Freezing one spin at a time: a lower bound for a 12-site piece of the square lattice in the Hubbard model

The sites, with one orbital each, lie on a square grid:

     1   2
 3   4   5       6
 7   8   9  10  11
        12

The 14 nearest-neighbour bonds are 1–2, 3–4–5, 7–8–9–10–11, 1–4, 2–5, 3–7, 4–8, 5–9, 6–11 and 9–12. The Hamiltonian is H = −t Σ hᵢⱼ + U Σ nᵢ↑nᵢ↓, where hᵢⱼ = Σσ (c†ᵢσ cⱼσ + h.c.) hops along a bond. Here t = 1 and U = 3, so energies are in units of t.

We bound E₀, the lowest energy of this finite lattice model with 10 electrons, from below using only 12×12 matrices.

Bounds are rounded outwards (lower ones down, upper ones up), unless marked “about”. Gaps and percentages come from the printed numbers.

The one-electron levels are ±2.775, ±1.732, ±1.414, ±1.139 and 0 (four times), so 10 free electrons leave an open shell, with two in the four orbitals at 0. Minimizing the one-body part and the interaction separately gives about −14.12. From above, the best determinant found, with Sᶻ = 1, gives −8.838 and a Lanczos vector of spin 0 over 627,264 determinants gives E₀ ≤ −9.860, a correlation energy of 1.022.

Every multiplet has a state with five electrons of each spin. Write H = H↑ + H↓, where H↑ has the up spins' one-body terms and half of the interaction. The down electrons don't move in H↑ (a Falicov–Kimball model), so its minimum is found by freezing them on five sites, raising those by 1.5, and filling the lowest five levels. H↓ has the same minimum. There are 792 patterns, in 438 symmetry classes, and all were bounded in interval arithmetic in 0.01 s. These are the lowest eight and the highest two. A bond is cut if just one of its ends holds a frozen electron.

frozen on | equivalent patterns | bonds cut | moving electrons there | energy ≥
{1, 3, 6, 10, 12} | 1 | 8 | 0.68 | −5.5641
{1, 3, 5, 6, 12} | 2 | 9 | 0.69 | −5.5551
{3, 5, 6, 10, 12} | 2 | 9 | 0.70 | −5.5439
{1, 5, 6, 8, 12} | 2 | 10 | 0.71 | −5.5416
{5, 6, 8, 10, 12} | 1 | 10 | 0.72 | −5.5370
{1, 3, 5, 10, 12} | 2 | 10 | 0.74 | −5.5233
{1, 5, 8, 10, 12} | 2 | 11 | 0.75 | −5.5135
{2, 6, 7, 10, 12} | 1 | 8 | 0.71 | −5.4990
{5, 6, 9, 10, 11} | 2 | 4 | 0.56 | −4.6509
{4, 6, 9, 10, 11} | 1 | 7 | 0.57 | −4.6179

With {1, 3, 6, 10, 12} frozen, the filled levels are −2.586, −1.202, −1.137, −0.638 and 0, and the next is 0.591. Before rounding, the filled levels add up to the table's first energy, so E₀ ≥ 2×(−5.5641) = −11.1282. That closes 70% of the distance from −14.12 to the upper bound and leaves 124% of the correlation energy.

Nothing yet makes the frozen and the moving electrons share one density, as the two spins do at Sᶻ = 0 in any multiplet. Adding Σ wᵢ(nᵢ↑ − nᵢ↓) to H↑ and subtracting it from H↓ leaves H unchanged, and keeps the halves mirror images. A moving electron now pays wᵢ and a frozen one −wᵢ. The table gives mean densities per spin and site for the pattern above, each rounded on its own, and tuned values of w, with w₁ = 0.

equivalent sites | frozen | moving | trial state | w
1, 3 | 1 | 0.14 | 0.42 | 0
2, 7 | 0 | 0.71 | 0.37 | 0.03
4 | 0 | 0.74 | 0.34 | 0.04
5, 8 | 0 | 0.39 | 0.41 | 0.02
6 | 1 | 0.14 | 0.47 | −0.02
9 | 0 | 0.64 | 0.43 | 0.17
10 | 1 | 0.18 | 0.44 | 0.01
11 | 0 | 0.74 | 0.47 | 0.13
12 | 1 | 0.09 | 0.43 | −0.06

lowest patterns now | bonds cut | filled levels' sum ≥ | Σw over the pattern | energy ≥
{2, 5, 7, 11, 12} | 8 | −5.1148 | 0.15 | −5.2648
{2, 3, 5, 8, 11} | 10 | −5.0644 | 0.2 | −5.2644
{4, 5, 7, 11, 12} | 10 | −5.1040 | 0.16 | −5.2640
{2, 7, 10, 11, 12} | 7 | −5.1237 | 0.14 | −5.2637
{5, 8, 10, 11, 12} | 9 | −5.1416 | 0.12 | −5.2616
{1, 5, 7, 11, 12} | 10 | −5.1409 | 0.12 | −5.2609

So E₀ ≥ 2×(−5.2648) = −10.5296, and the gap shrinks by 47%, to 66% of the correlation energy. For other U and electron numbers N the same steps give:

U | N | a lowest pattern at w = 0 | bonds cut | E₀ ≥ | with tuned w | E₀ ≤ (determinant)
−4 | 10 | {2, 4, 7, 9, 11} | 14 | −28.396 | −27.827 | −26.094
0.5 | 10 | {1, 3, 6, 10, 12} | 8 | −13.463 | −13.345 | −13.153
2 | 10 | {1, 3, 6, 10, 12} | 8 | −11.899 | −11.437 | −10.393
4 | 10 | {1, 3, 6, 10, 12} | 8 | −10.518 | −9.820 | −7.722
8 | 10 | {1, 3, 6, 10, 12} | 8 | −9.042 | −8.316 | −5.536
16 | 10 | {1, 6, 10, 11, 12} | 4 | −8.143 | −7.535 | −4.656
3 | 4 | {2, 6} | 3 | −8.799 | −8.367 | −7.879
3 | 6 | {6, 11, 12} | 2 | −11.324 | −10.628 | −9.575
3 | 8 | {2, 3, 6, 12} | 6 | −11.995 | −11.308 | −10.028
3 | 12 | {2, 4, 6, 7, 9, 10} | 13 | −9.228 | −9.228 | −7.465
3 | 14 | {2, 4, 5, 7, 8, 9, 11} | 8 | −5.129 | −4.530 | −2.838
3 | 16 | {2, 3, 4, 5, 8, 9, 10, 11} | 6 | 0.005 | 0.692 | 1.972